Twelve strictly correlated electrons in a Gaussian dot with an exponential core

In the continuous plane, twelve electrons have a density ρ that is the sum of a part ∝ exp(−2r), holding 1.5, and a part ∝ exp(−r²/25), holding 10.5. Pairs at distance d repel with w = 1/d − 1/√(d² + 16). V is the least mean repulsion of any plan, a joint distribution of the 12 positions with density ρ.

Bounds on V are rounded outwards (lower ones down, upper ones up), and percentages come from the printed numbers unless stated otherwise.

A first bound uses only ∫r²ρ = 1.5·1.5 + 10.5·25 = 264.75. As Σ_{i<j} d² = 12Σ|r_i|² − |Σr_i|², the mean d² of the 66 pairs is at most (2/11)·264.75 ≈ 48.1, and since w is falling and convex in d², V is at least 66 times w at that d²: V ≥ 1.27.

Upper bounds. The mean number N(r) within r is 1, 2, … at r = 0.814, 1.43, 2.05, 2.64, 3.19, 3.74, 4.31, 4.91, 5.60, 6.44, 7.67. Cut ρ into 2400 thin annuli of equal weight, deal them into 200 equally likely configurations, optimize each one's angles and rotate it at random. Placing electrons at N(r) = t, 1 + t, 2 + t, … for 0 < t < 1 gives V ≤ 4.0485, the zigzag t, 2 − t, 2 + t, 4 − t, 4 + t, … gives 3.9865, and annealing the deal gives 3.9749 (13 s).

Lower bounds. Suppose w ≥ g = u(r) + u(r′) + Σ_{l≤L} K_l(r, r′) cos lθ at all radii and mutual angles θ, where each kernel K_l is positive semidefinite. Summed over all pairs and self-pairs, its term is a sum of squared multipole moments, which average at least those of ρ (zero for l > 0). So V ≥ 11∫ρu + ½∬ρρK₀ − ½Σ∫ρK_l(r, r). A semidefinite program finds g in 20 radial splines, and interval arithmetic checks it everywhere, lowering it slightly where needed. Gaps to the best plan are relative to its repulsion:
L | unknowns | V ≥ | gap | time | g at r = r′ = 3.7
0 | 210 | 2.2879 | 42% | 5 s | 0.0163
1 | 420 | 3.3636 | 15% | 8 s | 0.0382 + 0.0343 cos θ
2 | 630 | 3.7697 | 5.2% | 9 s | 0.0588 + 0.0652 cos θ + 0.0227 cos 2θ
3 | 840 | 3.9172 | 1.5% | 12 s | 0.0746 + 0.0900 cos θ + 0.0410 cos 2θ + 0.0127 cos 3θ
4 | 1050 | 3.9589 | 0.40% | 15 s | 0.0837 + 0.1040 cos θ + 0.0516 cos 2θ + 0.0204 cos 3θ + 0.0054 cos 4θ
6 | 1470 | 3.9637 | 0.28% | 24 s | 0.0868 + 0.1089 cos θ + 0.0557 cos 2θ + 0.0236 cos 3θ + 0.0076 cos 4θ + 0.0014 cos 5θ + 0.0001 cos 6θ
8 | 1890 | 3.9642 | 0.27% | 27 s | 0.0865 + 0.1084 cos θ + 0.0554 cos 2θ + 0.0234 cos 3θ + 0.0076 cos 4θ + 0.0014 cos 5θ + 0.0001 cos 6θ + 0.0001 cos 7θ
Terms of g under 0.00005 in size are left out.

So 3.9642 ≤ V ≤ 3.9749. What follows is uncertified. In the best plan, multipole fluctuations account for 6% of the unrounded gap (l = 0), 6% (l = 1), 11% (l = 2), 4% (l = 3), 6% (l = 4) and 3% (l = 5). The rest is any other l, w − g on the plan's pairs, and discretization.

The bound's derivative approximates the Kantorovich potential v = δV/δρ; a trap −v would balance the repulsion. The last three columns are averages over the best plan, for an electron at r and for the count within r:
r | N(r) | ρ | v − v(10) | outward force | distance to nearest neighbour | count's variance
0.28 | 0.20 | 0.68 | 1.89 | 0.24 | 1.6 | 0.16
0.56 | 0.59 | 0.44 | 1.80 | 0.39 | 1.5 | 0.24
1.3 | 1.79 | 0.20 | 1.45 | 0.48 | 1.7 | 0.27
2.1 | 3.08 | 0.13 | 1.10 | 0.38 | 2.1 | 0.11
2.7 | 4.11 | 0.10 | 0.896 | 0.32 | 2.4 | 0.59
3.4 | 5.37 | 0.085 | 0.697 | 0.26 | 2.8 | 0.37
4.1 | 6.64 | 0.069 | 0.533 | 0.21 | 3.1 | 0.86
4.8 | 7.82 | 0.053 | 0.402 | 0.17 | 3.4 | 0.50
5.6 | 9.00 | 0.038 | 0.284 | 0.13 | 3.9 | 0.31
6.6 | 10.16 | 0.023 | 0.175 | 0.091 | 4.3 | 0.83
8.5 | 11.42 | 0.0074 | 0.0516 | 0.045 | 5.4 | 0.24
10 | 11.81 | 0.0024 | 0 | 0.026 | 6.6 | 0.15

How closely the rounded series for g follow w at r = r′ = 3.7 (rounded and not yet lowered, they can slightly exceed it):
θ | w | L = 1 | L = 2 | L = 4 | L = 8
15° | 0.7923 | 0.0713 | 0.1414 | 0.2460 | 0.2599
30° | 0.2966 | 0.0679 | 0.1266 | 0.1969 | 0.2029
45° | 0.1491 | 0.0625 | 0.1049 | 0.1374 | 0.1381
60° | 0.0867 | 0.0554 | 0.0801 | 0.0868 | 0.0867
75° | 0.0560 | 0.0471 | 0.0560 | 0.0542 | 0.0551
90° | 0.0393 | 0.0382 | 0.0361 | 0.0375 | 0.0386
105° | 0.0296 | 0.0293 | 0.0223 | 0.0292 | 0.0296
120° | 0.0237 | 0.0211 | 0.0149 | 0.0236 | 0.0236
150° | 0.0178 | 0.0085 | 0.0137 | 0.0167 | 0.0177
180° | 0.0163 | 0.0039 | 0.0163 | 0.0163 | 0.0163

Each program's dual is a relaxed pair distribution. In any plan 12 + 2⟨Σ_{i<j} cos lθ⟩ is a mean square, but these distributions need to keep it nonnegative only for l ≤ L:
l | L = 1 | L = 2 | L = 4 | L = 8 | plan
1 | 0.1 | 0.4 | 0.7 | 0.5 | 0.4
2 | −110 | 0.5 | 1.3 | 1.8 | 1.6
3 | 40 | −91 | 0.8 | 0.8 | 1.6
4 | 118 | 55 | 9 | 12 | 12
5 | −31 | 15 | −25 | 1.1 | 1.1
6 | −69 | 81 | 62 | 26 | 28

Some of the plan's configurations, as radii and angles from the outermost, with their repulsion before rounding:
7.6 at 0°, 6.6 at 103°, 5.7 at 263°, 4.8 at 50°, 4.7 at 153°, 4.4 at 212°, 4.3 at 316°, 2.3 at 6°, 2.2 at 95°, 1.8 at 271°, 1.6 at 179°, 0.19 at 30°: repulsion 4.03
9.4 at 0°, 6.1 at 84°, 5.7 at 278°, 5.4 at 142°, 5.2 at 221°, 3.9 at 34°, 3.8 at 329°, 2.6 at 180°, 2.2 at 98°, 2.0 at 264°, 1.2 at 3°, 0.36 at 175°: repulsion 3.97
7.2 at 0°, 6.8 at 127°, 6.5 at 68°, 5.6 at 283°, 4.5 at 227°, 4.1 at 172°, 3.1 at 332°, 2.9 at 36°, 2.6 at 104°, 1.7 at 267°, 1.1 at 174°, 0.50 at 18°: repulsion 4.03
9.7 at 0°, 7.5 at 158°, 6.8 at 243°, 5.0 at 75°, 4.3 at 314°, 3.7 at 15°, 3.3 at 195°, 3.2 at 131°, 2.7 at 259°, 1.5 at 70°, 1.1 at 328°, 0.63 at 185°: repulsion 3.94
8.7 at 0°, 8.3 at 162°, 6.6 at 259°, 5.1 at 81°, 3.9 at 320°, 3.7 at 201°, 3.5 at 22°, 3.4 at 139°, 2.5 at 261°, 1.6 at 80°, 0.86 at 338°, 0.75 at 185°: repulsion 3.94